Casimir inequalities for the spin-1 Heisenberg J₁–J₃ chain

Each site n ∈ ℤ has a spin Sₙ of length 1 (ħ = 1), and

H = Σₙ [Sₙ·Sₙ₊₁ + Sₙ·Sₙ₊₃].

Bound the ground-state energy per site, e, in exact rationals by adding angular momenta.

Bounds are rounded outwards (lower ones down, upper ones up), but a fraction's decimal after ≈ is rounded to the nearest. The gap and percentages come from the printed bounds, and the one after “at most” is rounded up.

Averaged over n, let x = ⟨Sₙ·Sₙ₊₁⟩ and y = ⟨Sₙ·Sₙ₊₃⟩, so that e = x + y. A block here is two groups of spins, with one coupling inside each and one between them. The pairs in a group of total length A add up to [A(A + 1) − Σs(s + 1)]/2, and groups of lengths A ≥ B have a scalar product in [−B(A + 1), AB]. A block's lowest level is a linear inequality on the means, and a linear program combines these.

Single bonds give x ≥ −2 and y ≥ −2, so e ≥ −2 − 2 = −4.

Blocks of three spins:
- S₁·(S₂ + S₄) ≥ −1×(2 + 1), so x + y ≥ −3 (the last optimum had −4).
Then e = (x + y) ≥ −3. An optimal point is x = −3/2, y = −3/2.

Blocks of four spins:
- S₂·(S₁ + S₃ + S₅) ≥ −1×(3 + 1), so 2x + y ≥ −4 (was −9/2).
- S₄·(S₁ + S₃ + S₇) ≥ −1×(3 + 1), so x + 2y ≥ −4 (was −9/2).
Then e = (1/3)(2x + y) + (1/3)(x + 2y) ≥ −4/3 − 4/3 = −8/3 ≈ −2.6667. An optimal point is x = −4/3, y = −4/3.

Blocks of five spins:
- S₄·(S₁ + S₃ + S₅ + S₇) ≥ −1×(4 + 1), so x + y ≥ −5/2 (was −8/3).
Then e = (x + y) ≥ −5/2 = −2.5. An optimal point is x = −3/2, y = −1. Such blocks of six gain nothing in x and y alone.

All two-group blocks of up to six among seven consecutive spins, with 6 unknowns, stay at −5/2.

From above, take products of blocks in which two groups at full length are coupled to their least total spin. The projection theorem gives the moments, and a bond between blocks has their product. Periods of 1, 2, 3, 4 and 6 sites were searched.
- Single spins, repeated every two sites: point S₁ up and S₂ down. Then x = −1 and y = −1, so e ≤ −2.
- Pairs: nothing lower was found.
- Up to four spins: nothing lower was found.

Numerically, weighted clusters of 8 spins certify e ≥ −2.50001 (1 s), and a matrix-product state of bond dimension 32 certifies e ≤ −2.367 (0.7 s). The gap between the rational bounds −5/2 and −2 is 0.500, about 21% of |e| ≈ 2.367. By the numerical bounds, the rational lower bound's own error is at most 27% of that gap.

The matrix-product state has x = −1.213 and y = −1.155 (uncertified).

With coupling J on the y bonds, e = x + Jy. Other blocks then matter too:
- S₂·(S₁ + S₃) ≥ −1×(2 + 1), so x ≥ −3/2.
- S₄·(S₁ + S₇) ≥ −1×(2 + 1), so y ≥ −3/2.

J | optimal x, y | e ≥
0 to 1 | −3/2, −1 | −3/2 − J
1 to 4 | −1, −3/2 | −1 − (3/2)J